Relaxation rate of a birth–death process with stimulated and spontaneous emission

A count n = 0, 1, 2, … rises by one at rate b(n) = n(n − 1) + 3(n + 1) (pairwise autocatalysis + stimulated and spontaneous emission) and falls by one at rate d(n) = 2n(n + 1) (recombination with an excess partner). Bound the generator's gap Δ, with no cut-off on n.

Bounds are rounded outwards (lower ones down, upper ones up), and the constant B in Hardy's inequality is rounded up. Percentages come from the printed bounds.

For any observable f, the differences f(n+1) − f(n) decay under a tridiagonal matrix whose row n is −d(n), a(n) = b(n) + d(n+1), −b(n+1). Constants drop out, so its lowest level is Δ. A positive trial vector with successive ratios v(n) gives Chen's Barta-type bound Δ ≥ inf κ(n), κ = a(n) − d(n)/v(n−1) − b(n+1)v(n).
With v = 1, κ = 2n + 1, and runs 1, 3, 5, 7, 9, 11, …. Its least value is at n = 0, so Δ ≥ 1.

From π(n+1)/π(n) = b(n)/d(n+1), the equilibrium π runs 0.410, 0.308, 0.154, 0.070, 0.032, 0.014, 0.0065, 0.0029, …, with median 1. Hardy's inequality gives Δ ≥ 1/(4B), where B is the largest product of a tail's probability and the resistance Σ1/(πb) between it and the median. From the unrounded π, the largest on each side are 1/b(0) = 1/3 for n = 0 and 0.282 × 0.542 for n ≥ 2. So Δ ≥ 1/(4 × 0.334) ≥ 0.748.

To force κ ≥ x, take p(n) = b(n+1)v(n) from the pivots p(n) = a(n) − x − b(n)d(n)/p(n−1):
n | b | d | a | p at x = 3.68, rounded down | at 3.7, up
0 | 3 | 0 | 7 | 3.32 | 3.3
1 | 6 | 4 | 18 | 7.091 | 7.028
2 | 11 | 12 | 35 | 12.7 | 12.52
3 | 18 | 24 | 58 | 20.3 | 19.8
4 | 27 | 40 | 87 | 30.11 | 28.76
5 | 38 | 60 | 122 | 42.59 | 39.03
6 | 51 | 84 | 163 | 58.73 | 49.54
7 | 66 | 112 | 210 | 80.45 | 57.09
8 | 83 | 144 | 263 | 110.7 | 49.95
9 | 102 | 180 | 322 | – | −49.26
As p(8) ≥ b(9), continue with v = 1. Then κ(9 + j) − 3.68 ≥ 2j + 15.32 ≥ 0, so Δ ≥ 3.68. The pivot −49.26 shows that a finite block has a level at or below 3.7, so Δ ≤ 3.7.

The same two tests, with x optimized:
pivots kept | tail v | Δ ≥ | Δ ≤ | width over the best upper bound | seconds
3 | 1 | 2.86 | 4.42 | 42% | 0.03
5 | 1 | 3.52 | 3.89 | 10% | 0.02
8 | 1 | 3.677 | 3.718 | 1.1% | 0.02
10 | 1 | 3.6888 | 3.6981 | 0.25% | 0.02
13 | 1 | 3.69122 | 3.69227 | 0.028% | 0.02
15 | 1 | 3.69141 | 3.69166 | 0.0068% | 0.03
18 | 1 | 3.69146 | 3.69150 | 0.0011% | 0.02

So 3.69146 ≤ Δ ≤ 3.69150, a width of 0.0011% of the upper bound. Hardy reaches 20% of that bound, and v = 1 reaches 27%. The test function n has ⟨b⟩/Var n ≈ 8.21/1.78, about 1.25 times that bound (uncertified).